The mixture A₂B₂ in a two-dimensional trap, with Coulomb forces

Two bosons A of mass 2 and two bosons B of mass 3 move in ℝ², each with p²/2m + ½mx² (ħ = ω = 1). A pair at distance r has V = 4.5/r for AA, V = 1.5/r for AB and V = 0.5/r for BB. E is the ground-state energy.

Bounds, including those on the pairs' levels, are rounded outwards (lower ones down, upper ones up). The gap and its percentage come from the printed numbers.

The total mass is 4 + 6 = 10. Post's identity makes H − 1 a sum of pair terms ½wp² + ½kr² + V, with k = mm′/10 and w = (m + m′)²/(10mm′). Bazley's projection certifies their levels.
pair | number | k | w | √(wk) | first order | level ≥
AA | 1 | 2/5 | 2/5 | 0.4000 | 0.4000 + 7.9760 | 3.3564
AB | 4 | 3/5 | 5/12 | 0.5000 | 0.5000 + 2.9124 | 2.0827
BB | 1 | 9/10 | 2/5 | 0.6000 | 0.6000 + 1.0854 | 1.4036
So E ≥ 1 + 3.3564 + 4 × 2.0827 + 1.4036 = 14.0908.

The internal kinetic energy of A₂ and B₂ can be reshared, since any normalized mix of pᵢ − P/N, pⱼ − P′/N′ and two species' relative momentum is conjugate to r, with P and P′ their total momenta. A share s from N bosons of total mass M gives like pairs w = 4s/M, and n unlike pairs √w = Σ√(s(N − 1)²/Mn) + √((M + M′)²/10MM′n). A gives 0.41 (was 2/5) to AA and 0.59 (was 3/5) to AB; B gives 0.43 (was 2/5) to AB and 0.57 (was 3/5) to BB (0.64 s to optimize).
pair | w, rounded down | √(wk) | first order | level ≥
AA | 0.41 × 1 ≥ 0.41000 | 0.4050 | 0.4050 + 7.9270 | 3.3606
AB | [√(0.59 × 1/16) + √(0.43 × 1/24) + √(5/48)]² ≥ 0.42072 | 0.5024 | 0.5024 + 2.9054 | 2.0847
BB | 0.57 × 2/3 ≥ 0.38000 | 0.5848 | 0.5848 + 1.0994 | 1.3919
Now E ≥ 1 + 3.3606 + 4 × 2.0847 + 1.3919 = 14.0913.

From above take exp(−½Σar²), with a = −0.086 for AA, 0.24 for AB and 0.53 for BB. A pair has ⟨r²⟩ = R and ⟨1/r⟩ = √(π/R), where R is its resistance in a network of conductances a. Modes within A have stiffness −2 × 0.086 + 2 × 0.24 = 0.308 and within B have stiffness 2 × 0.24 + 2 × 0.53 = 1.54. Energies are rounded up.
pair | R | (1/2)a(1/m + 1/m′) | (1/2)kR | ⟨V⟩ | all such pairs
AA | 2/0.308 ≈ 6.49351 | −0.0430 | 1.2988 | 3.1301 | 4.3859
AB | (1/2)/0.308 + (1/2)/1.54 + 1/0.9600 ≈ 2.9897 | 0.1000 | 0.8970 | 1.5377 | 10.1388
BB | 2/1.54 ≈ 1.2987 | 0.1767 | 0.5845 | 0.7777 | 1.5389
With the centre of mass, E ≤ 17.0636.

So 14.0913 ≤ E ≤ 17.0636. The gap 2.9723 is 29% of the trial state's Σ|⟨V⟩| = 10.1, and resharing gained little. Gaussians of the unrounded widths overshoot the reshared levels by totals of 1.0999 for AA, 1.6814 for AB and 0.1166 for BB, leaving 0.0744 for the trial state's extra kinetic energy and rounding.

Scaling every V gives:
V for AB | A's share to AB | Post | reshared | upper
0.3/r | 0.58 | 7.048 | 7.049 | 7.514
6/r | 0.6 | 30.177 | 30.177 | 40.235